Freezing one spin at a time: a lower bound for quinazoline in the Hubbard model

The molecule is C₈H₆N₂, with the SMILES c1ccc2ncncc2c1. Its 10 heavy atoms, numbered in that order, have one π orbital each, and the 11 bonds are 1–2–…–10, 1–10 and 4–9. The Hamiltonian is H = −t Σ hᵢⱼ + Σ εᵢnᵢ + U Σ nᵢ↑nᵢ↓, where hᵢⱼ = Σσ (c†ᵢσ cⱼσ + h.c.) hops along a bond. Here t = 1 and U = 2, so energies are in units of t. The site energy εᵢ is −0.5 on nitrogens 5 and 7, and 0 elsewhere.

We bound E₀, the lowest energy of this finite lattice model with 10 π electrons, from below using only 10×10 matrices.

Bounds are rounded outwards (lower ones down, upper ones up), unless marked “about”. Gaps and percentages come from the printed numbers.

The Hückel levels are −2.399, −1.750, −1.436, −1.078, −0.732, 0.495, 0.917, 1.229, 1.507 and 2.247, so 10 free electrons close a shell below a gap of 1.227. Minimizing the one-body part and the interaction separately gives about −14.79. From above, the best determinant found gives −9.748 and a Lanczos vector of spin 0 over 63,504 determinants gives E₀ ≤ −10.400, a correlation energy of 0.652.

Every multiplet has a state with five electrons of each spin. Write H = H↑ + H↓, where H↑ has the up spins' one-body terms and half of the interaction. The down electrons don't move in H↑ (a Falicov–Kimball model), so its minimum is found by freezing them on five atoms, raising those by 1, and filling the lowest five levels. H↓ has the same minimum. There are 252 patterns, and all were bounded in interval arithmetic in 0.02 s. These are the lowest eight and the highest two. A bond is cut if just one of its ends holds a frozen electron.

frozen on | equivalent patterns | bonds cut | moving electrons there | energy ≥
{2, 4, 6, 8, 10} | 1 | 11 | 1.39 | −5.5958
{1, 2, 4, 6, 8} | 1 | 9 | 1.58 | −5.4722
{3, 4, 6, 8, 10} | 1 | 9 | 1.59 | −5.4652
{1, 3, 4, 6, 8} | 1 | 9 | 1.58 | −5.4571
{1, 4, 6, 8, 10} | 1 | 9 | 1.61 | −5.4484
{1, 3, 6, 8, 9} | 1 | 9 | 1.57 | −5.4409
{2, 6, 8, 9, 10} | 1 | 7 | 1.66 | −5.4342
{2, 4, 6, 8, 9} | 1 | 8 | 1.66 | −5.4327
{4, 5, 7, 8, 9} | 1 | 4 | 2.23 | −4.9754
{5, 6, 7, 8, 9} | 1 | 3 | 2.29 | −4.9691

With {2, 4, 6, 8, 10} frozen, the filled levels are −1.980, −1.361, −1.092, −0.720 and −0.442, and the next is 1.252. No pattern cuts more than its 11 bonds. Before rounding, the filled levels add up to the table's first energy, so E₀ ≥ 2×(−5.5958) = −11.1916. That closes 82% of the distance from −14.79 to the upper bound and leaves 121% of the correlation energy.

Nothing yet makes the frozen and the moving electrons share one density, as the two spins do at Sᶻ = 0 in any multiplet. Adding Σ wᵢ(nᵢ↑ − nᵢ↓) to H↑ and subtracting it from H↓ leaves H unchanged, and keeps the halves mirror images. A moving electron now pays wᵢ and a frozen one −wᵢ. The table gives densities per spin and atom for the pattern above, each rounded on its own, and tuned values of w, with w₁ = 0.

atom | frozen | moving | trial state | w
1 | 0 | 0.69 | 0.50 | 0
2 | 1 | 0.30 | 0.49 | 0.02
3 | 0 | 0.71 | 0.50 | 0.01
4 | 1 | 0.31 | 0.48 | 0.06
5 | 0 | 0.78 | 0.55 | 0.27
6 | 1 | 0.25 | 0.47 | 0.1
7 | 0 | 0.76 | 0.55 | 0.27
8 | 1 | 0.24 | 0.47 | 0.09
9 | 0 | 0.66 | 0.49 | 0.02
10 | 1 | 0.29 | 0.50 | 0.02

lowest patterns now | bonds cut | filled levels' sum ≥ | Σw over the pattern | energy ≥
{5, 6, 7, 8, 10} | 4 | −4.6274 | 0.75 | −5.3774
{2, 4, 6, 8, 10} | 11 | −5.0870 | 0.29 | −5.3770
{2, 4, 5, 7, 10} | 9 | −4.7358 | 0.64 | −5.3758
{2, 5, 7, 8, 10} | 8 | −4.7055 | 0.67 | −5.3755
{2, 5, 6, 7, 10} | 6 | −4.6925 | 0.68 | −5.3725
{1, 3, 5, 7, 9} | 11 | −4.8013 | 0.57 | −5.3713

So E₀ ≥ 2×(−5.3774) = −10.7548, and the gap shrinks by 55%, to 54% of the correlation energy. For other U and electron numbers N the same steps give:

U | N | a lowest pattern at w = 0 | bonds cut | E₀ ≥ | with tuned w | E₀ ≤ (determinant)
−4 | 10 | {1, 3, 5, 7, 9} | 11 | −28.964 | −28.454 | −26.911
0.5 | 10 | {2, 4, 6, 8, 10} | 11 | −13.721 | −13.599 | −13.525
4 | 10 | {2, 4, 6, 8, 10} | 11 | −8.964 | −8.301 | −6.137
8 | 10 | {2, 4, 6, 8, 10} | 11 | −6.527 | −5.689 | −3.700
16 | 10 | {2, 4, 6, 8, 10} | 11 | −4.564 | −3.624 | −2.368
2 | 8 | {3, 6, 8, 10} | 8 | −11.382 | −10.913 | −10.035
2 | 12 | {1, 2, 3, 4, 6, 9} | 6 | −7.884 | −7.356 | −6.487